Inner projections for two particles in a two-dimensional trap, with inverse-quartic repulsion

Two particles in ℝ² have H = ½(p₁² + p₂² + r₁² + r₂²) + V in oscillator units, with V = 2/r⁴ at distance r. E is the lowest level with relative angular momentum 0 (as for bosons) and an unexcited centre of mass.

Bounds are rounded outwards (lower ones down, upper ones up). Gaps come from the printed numbers.

Write the state as f(r) times the free exp(−r²/4). On f, H = 2 + K + V, and means ⟨…⟩ have the weight r exp(−r²/2). Here Krᵏ = k rᵏ − k² rᵏ⁻², so Kr = −1/r + r and Kr² = −4 + 2r². Its levels are 0, 2, 4, … ⟨Krᵏ⟩ = 0 and ⟨r⟩ = μ = √(π/2) ≈ 1.253314 give ⟨r⁻¹⟩ = μ, ⟨r²⟩ = 2, ⟨r³⟩ = 3μ, ⟨r⁴⟩ = 8, ⟨r⁵⟩ = 15μ, ⟨r⁶⟩ = 48, ⟨r⁷⟩ = 105μ and ⟨r⁸⟩ = 384.

Schwarz's inequality gives V ≥ |g⟩⟨g|/⟨g²/V⟩ for any g. Choosing g = (K − ε)f makes this weaker repulsion solvable: it lifts as many of K's levels above ε as the quadratic form G = ⟨fg⟩ + ⟨g²/V⟩ has negative directions. Try f = 1, with Kf = 0 and 1/V = r⁴/2:
⟨r⁴f²⟩ = ⟨r⁴⟩ = 8.
So G = 4ε² − ε, negative from 0 to 0.250. Hence E − 2 ≥ 0.250.

At ε = 1.088, one level must be lifted:
f = 1 − 2.8r − 0.089r²
g = 2.8/r − 0.732 + 0.2464r − 0.081168r²
⟨fg⟩ ≈ ⟨2.8/r − 8.572 + 2.0468r − 0.70594r² + 0.205341r³ + 0.00722395r⁴⟩ ≈ −3.0795
⟨g²/V⟩ ≈ ⟨3.92r² − 2.0496r³ + 0.957832r⁴ − 0.407635r⁵ + 0.0897715r⁶ − 0.0199998r⁷ + 0.00329412r⁸⟩ ≈ 3.0749.
G ≈ −0.0046 < 0, so E − 2 ≥ 1.088. Bazley's projection on 1, 2, 4, 8 and 16 of K's eigenfunctions gives 0.250, 0.565, 0.995, 1.153 and 1.1677.

Building f from the first n of 1, r, r², …, with Rayleigh–Ritz in r², r³, r⁴, …, encloses E − 2. Gaps are relative to V's shift of this level, about 1.17.
n | lower | upper | gap | time
2 | 1.07 | 1.22 | 13% | 10 ms
3 | 1.08 | 1.22 | 12% | 10 ms
4 | 1.115 | 1.197 | 7.0% | 10 ms
6 | 1.162 | 1.177 | 1.3% | 20 ms
8 | 1.1706 | 1.1737 | 0.26% | 30 ms
12 | 1.1716 | 1.1729 | 0.11% | 70 ms
16 | 1.172402 | 1.172495 | 0.0079% | 0.11 s
24 | 1.172449 | 1.172462 | 0.0011% | 0.25 s
So 3.172449 ≤ E ≤ 3.172462.